Building the Kantorovich potential of four electrons on 10 sites of a triangular lattice

A finite lattice model has four electrons, at most two per site. Along two unit vectors at 60°, the sites are A (2,0), B (3,0), C (2,1), D (3,1), E (0,2), F (1,2), G (2,2), H (3,2), J (0,3), K (2,3):

    A B
     C D
  E F G H
   J   K

The screened pair energy 200 exp(−r/5)/r is rounded to w = 164, 82, 67, 45, 37 at squared distances r² = 1, 3, 4, 7, 9. A pair on one site has w = 490. The mean occupations are ρ = A 0.3, B 0.35, C 0.6, D 0.45, E 0.25, F 0.55, G 0.6, H 0.35, J 0.25, K 0.3. A plan is a mixture of configurations (lists of occupied sites) with these means, and V is the least mean repulsion of any plan. No quantum state with these occupations has less.

The pair energies are
    A   B   C   D   E   F   G   H   J   K
A 490 164 164  82  67  82  67  45  45  37
B     490 164 164  45  67  82  67  37  45
C         490 164  82 164 164  82  67  67
D             490  45  82 164 164  45  82
E                 490 164  67  37 164  45
F                     490 164  67 164  82
G                         490 164  82 164
H                             490  45 164
J                                 490  67
K                                     490

Given any potential u on the sites, call a configuration's repulsion minus its sum of u its net energy. If c is the lowest of the 615 net energies, averaging gives V ≥ c + Σ u_i ρ_i. Start from u = 0. The lowest configurations are ADEK, ADJK, so V ≥ c = 82 + 67 + 37 + 45 + 82 + 45 = 358.

If every lowest configuration has at most k electrons in a set S, but ρ(S) > k, raising u on S by δ gains δ(ρ(S) − k), until a fuller configuration ties. Each step scans many sets for an S with a large gain. It lists the configurations that are lowest, then one that ties with them soonest and its present net energy. A site written twice counts double, and is raised by 2δ.
1. S = CFG has ρ = 1.75 but gets none from ADEK, ADJK. ACJK has 1 there, at 447, so δ = 89. Now u = (0, 0, 89, 0, 0, 89, 89, 0, 0, 0), c = 358, V ≥ 513.75.
2. S = CFG has ρ = 1.75 but gets at most 1 from ACJK, ADEK, ADFK, ADJK, AEGH, AEGK, BCJK, BEFH, BFHJ. ACGJ has 2 there, at 589 − 89 − 89 = 411, so δ = 53. Now u = (0, 0, 142, 0, 0, 142, 142, 0, 0, 0), c = 305, V ≥ 553.5.
3. S = CDFG has ρ = 2.2 but gets at most 2 from ACGJ, ACJK, ADFK, AEGH, AEGK, AFGH, BCFK, BCJK, BEFG, BEFH, BFHJ, CEGK, CFHJ. ADFG has 3 there, at 641 − 142 − 142 = 357, so δ = 52. Now u = (0, 0, 194, 52, 0, 194, 194, 0, 0, 0), c = 201, V ≥ 563.9.
4. S = BDH has ρ = 1.15 but gets at most 1 from ACGJ, ADFG, ADFK, AFGH, BCFK, BEFG, CDFK, CEGK, CFHJ. BCFH has 2 there, at 611 − 194 − 194 = 223, so δ = 22. Now u = (0, 22, 194, 74, 0, 194, 194, 22, 0, 0), c = 179, V ≥ 567.2.
5. S = ABCDEGHJK has ρ = 3.45 but gets 3 from ADFG, ADFK, AFGH, BCFH, BCFK, BEFG, BFGH, CDFK, CFHJ. BCGJ has 4 there, at 596 − 22 − 194 − 194 = 186, so δ = 7. Now u = (7, 29, 201, 81, 7, 194, 201, 29, 7, 7), c = 158, V ≥ 570.35.
6. S = BDDEHJ has ρ = 2.1 but gets at most 2 from ADFG, ADFK, AFGH, BCFH, BCFK, BCGJ, BEFG, BFGH, CDFK, CEGH, CFHJ. BEFH has 3 there, at 447 − 29 − 7 − 194 − 29 = 188, so δ = 30. Now u = (7, 59, 201, 141, 37, 194, 201, 59, 37, 7), c = 98, V ≥ 573.35.

No set is short now, yet the lowest configurations still can't be mixed into ρ. Maximizing over all potentials at once, a linear program, gives u = (7, 60, 201, 143, 37, 193, 201, 60, 37, 7), c = 97 and V ≥ 573.4. Its lowest configurations do yield a plan, which attains that bound:
probability | configuration | repulsion | sum of u
0.2 | BCGJ | 164 + 82 + 37 + 164 + 67 + 82 = 596 | 499
0.2 | CEGH | 82 + 164 + 82 + 67 + 37 + 164 = 596 | 499
0.15 | ADFG | 82 + 82 + 67 + 82 + 164 + 164 = 641 | 544
0.15 | ADFK | 82 + 82 + 37 + 82 + 82 + 82 = 447 | 350
0.1 | CDFK | 164 + 164 + 67 + 82 + 82 + 82 = 641 | 544
0.05 | BCFH | 164 + 67 + 67 + 164 + 82 + 67 = 611 | 514
0.05 | BFGH | 67 + 82 + 67 + 164 + 67 + 164 = 611 | 514
0.05 | BFHJ | 67 + 67 + 37 + 67 + 164 + 45 = 447 | 350
0.05 | CDEK | 164 + 82 + 67 + 45 + 82 + 45 = 485 | 388
Hence V = 0.2·596 + 0.2·596 + 0.15·641 + 0.15·447 + 0.1·641 + 0.05·611 + 0.05·611 + 0.05·447 + 0.05·485 = 573.4, which is 647.5 below the mean field, ½Σ_ij w_ij ρ_i ρ_j ≈ 1220.9. Relative to that 647.5, the gap was 33% initially, 9.2% after step 1, 1.5% after step 3, 0.47% after step 5 and 0.0077% after step 6.